Stretching zero-point energy of isobutyric acid

Consider the 8 bonds to hydrogen of isobutyric acid (SMILES CC(C)C(=O)O), with the dihedrals O(terminal)–C–C–H near 125° and O–C–O–H near 0°, leaving out all other motion: 1 is C–H (1.105 Å, a = 1.97 Å⁻¹); 2 is C–H (1.101 Å, a = 1.93 Å⁻¹); 3 is C–H (1.100 Å, a = 1.93 Å⁻¹); 4 is C–H (1.101 Å, a = 1.93 Å⁻¹); 5 is C–H (1.101 Å, a = 1.94 Å⁻¹); 6 is C–H (1.099 Å, a = 1.92 Å⁻¹); 7 is C–H (1.102 Å, a = 1.94 Å⁻¹); 8 is O–H (0.973 Å, a = 2.33 Å⁻¹). With Δrᵢ a bond's extension and aᵢ its Morse parameter, let xᵢ = aᵢΔrᵢ ∈ ℝ, pᵢ = −i∂/∂xᵢ and yᵢ = 1 − exp(−xᵢ). Wilson's kinetic matrix and B3LYP/def2-SVP force constants, rounded and without couplings under 0.4%, give symmetric matrices g and f. In cm⁻¹, H = p·gp + y·fy, with

p·gp = 70.4p₁² + 67.5(p₂² + p₃² + p₄²) + 68.2(p₅² + p₇²) + 66.8p₆² + 96.5p₈² − 3.3(p₂p₃ + p₂p₄ + p₅p₆ + p₆p₇) − 3.1p₃p₄ − 3.2p₅p₇,
y·fy = 33000y₁² + 35700y₂² + 36100y₃² + 35900y₄² + 35400y₅² + 36600y₆² + 35100y₇² + 36700y₈² + 320y₂y₃ + 300(y₂y₄ + y₅y₆) + 330(y₃y₄ + y₅y₇) + 290y₆y₇.

Bound its lowest eigenvalue E. All claims are about this model, not about experiment.

Bounds, including any figure marked "at least", are rounded outwards (lower ones down, upper ones up); within lower bounds, ε and d·η/2 are rounded up, and the bonds' energies down. The percentages below come from the printed numbers.

Uncoupled, each bond would be a Morse oscillator with energy √(gᵢᵢfᵢᵢ) − gᵢᵢ/4, in all 1506.6047 + 1535.4619 + 1544.1343 + 1539.8042 + 1536.7454 + 1546.9112 + 1530.1475 + 1857.7756 = 12597.5848. Since |2gᵢⱼpᵢpⱼ| ≤ ε(gᵢᵢpᵢ² + gⱼⱼpⱼ²) for ε = |gᵢⱼ|/√(gᵢᵢgⱼⱼ), and likewise for f, paying for the cross terms leaves the shares (1, 0.95, 0.952, 0.952, 0.951, 0.95, 0.951, 1) of the gᵢᵢ and (1, 0.99, 0.99, 0.99, 0.99, 0.99, 0.99, 1) of the fᵢᵢ. So E ≥ 1506.6 + 1489.41 + 1499.38 + 1495.18 + 1491.43 + 1500.51 + 1485.03 + 1857.77 = 12325.31, and with one quantum in bond 7 the next level is at least 15198.1.

Completing a square with any vector field F(x) gives p·gp ≥ div F − F·g⁻¹F. Take F = N(y − η) for a matrix N with diagonal d, so that div F = Σdᵢ(1 − yᵢ), and put η = f⁻¹d/2. What remains is a quadratic form, and

E ≥ tr N − d·η/2 whenever f − Nᵀg⁻¹N ⪰ 0.

For N = diag(1524.2, 1520.4, 1530.5, 1525.9, 1522.8, 1531.3, 1516.1, 1881.9) that matrix has the pivots 0.204, 1410, 1010, 2.78, 1360, 1080, 1.24, 0.0248, and E ≥ 12553.1 − 138.28. The choice N = √(gf) makes the matrix vanish. Its trace is half the sum of the harmonic frequencies 3045.2, 3048.4, 3050.5, 3129.8, 3140.3, 3147.3, 3152.3, 3763.8, which before their rounding is at least 12738.834. It has d = (1524.20, 1552.01, 1560.70, 1556.37, 1553.48, 1563.29, 1546.88, 1881.90) and η = (0.0231, 0.0216, 0.0214, 0.0215, 0.0218, 0.0212, 0.0218, 0.0256), whose unrounded values give d·η/2 ≤ 142.234.

From above, take the product of exp(−bᵢ(1 − mᵢ)xᵢ + bᵢyᵢ), with b = (21.65, 23, 23.13, 23.06, 22.78, 23.41, 22.69, 19.5) and means ⟨y⟩ = m = (0.0231, 0.0216, 0.0214, 0.0215, 0.0218, 0.0212, 0.0219, 0.0256). Its energy is 6228.19 (kinetic) + 6227.85 (variances) + 142.42 (m·fm). Ritz's method multiplies it by polynomials in y. Each distance below is to the best opposite bound, 12596.614821 or 12596.614824, relative to the anharmonic correction 142.234.

method | bound | distance | time
N diagonal | ≥ 12414.82 | 128% | 40 ms
N on bonds that meet (20 entries) | ≥ 12596.600 | 0.010% | 40 ms
N full (64 entries) | ≥ 12596.600 | 0.010% | 20 ms
degree 0 (1 function) | ≤ 12598.5 | 1.3% | 60 ms
degree 2 (45 functions) | ≤ 12596.643 | 0.020% | 60 ms
degree 4 (495 functions) | ≤ 12596.614875 | 3.8×10⁻⁵% | 90 ms
degree 6 (3003 functions) | ≤ 12596.614824 | 2.1×10⁻⁶% | 200 ms

Temple's inequality, with the variance 0.003038 at degree 6 and the next level's bound 15198.1, gives E ≥ 12596.614821. That beats the full N. So 12596.614821 ≤ E ≤ 12596.614824 for isobutyric acid, and the uncoupled value is too high by at least 0.96.

Forcing some entries of N to zero, and maximizing its trace again, shows what the 5 kinds of pair with the largest |NᵢⱼNⱼᵢ| are worth; the loss is the fall in the lower bound. Couplings are relative to the geometric mean of the diagonal, and the correlation of the y's is the Ritz state's.

pairs | bonds | in g | in f | correlation | loss
(6,7) | C–H, C–H | −0.024 | 0.004 | −0.014 | 31
(5,6) | C–H, C–H | −0.024 | 0.004 | −0.014 | 31
(2,4) | C–H, C–H | −0.024 | 0.004 | −0.014 | 31
(2,3) | C–H, C–H | −0.024 | 0.004 | −0.014 | 31
(5,7) | C–H, C–H | −0.023 | 0.005 | −0.014 | 29

For other masses, recalculate the full N, and the Ritz value at degree 6 with b and m adapted to the new g. A deuteron on bond 1 makes g₁₁ = 37.97 and 12199.883 ≤ E ≤ 12199.897. A deuteron on bond 2 makes g₂₂ = 36.37 and 12191.155 ≤ E ≤ 12191.171. A deuteron on bond 3 makes g₃₃ = 36.37 and 12188.860 ≤ E ≤ 12188.876. A deuteron on bond 4 makes g₄₄ = 36.37 and 12190.015 ≤ E ≤ 12190.031. A deuteron on bond 5 makes g₅₅ = 36.75 and 12190.899 ≤ E ≤ 12190.915. A deuteron on bond 6 makes g₆₆ = 35.99 and 12188.035 ≤ E ≤ 12188.051. A deuteron on bond 7 makes g₇₇ = 36.75 and 12192.656 ≤ E ≤ 12192.672. A deuteron on bond 8 makes g₈₈ = 51.13 and 12095.886 ≤ E ≤ 12095.901. In this model deuterium therefore prefers bond 8 (O–H), by at least 92 cm⁻¹.

Gaps and ratios use the printed bounds unless stated. Intermediate decimals and uncertified values are each rounded from full precision. The final lower bound is from Temple's inequality.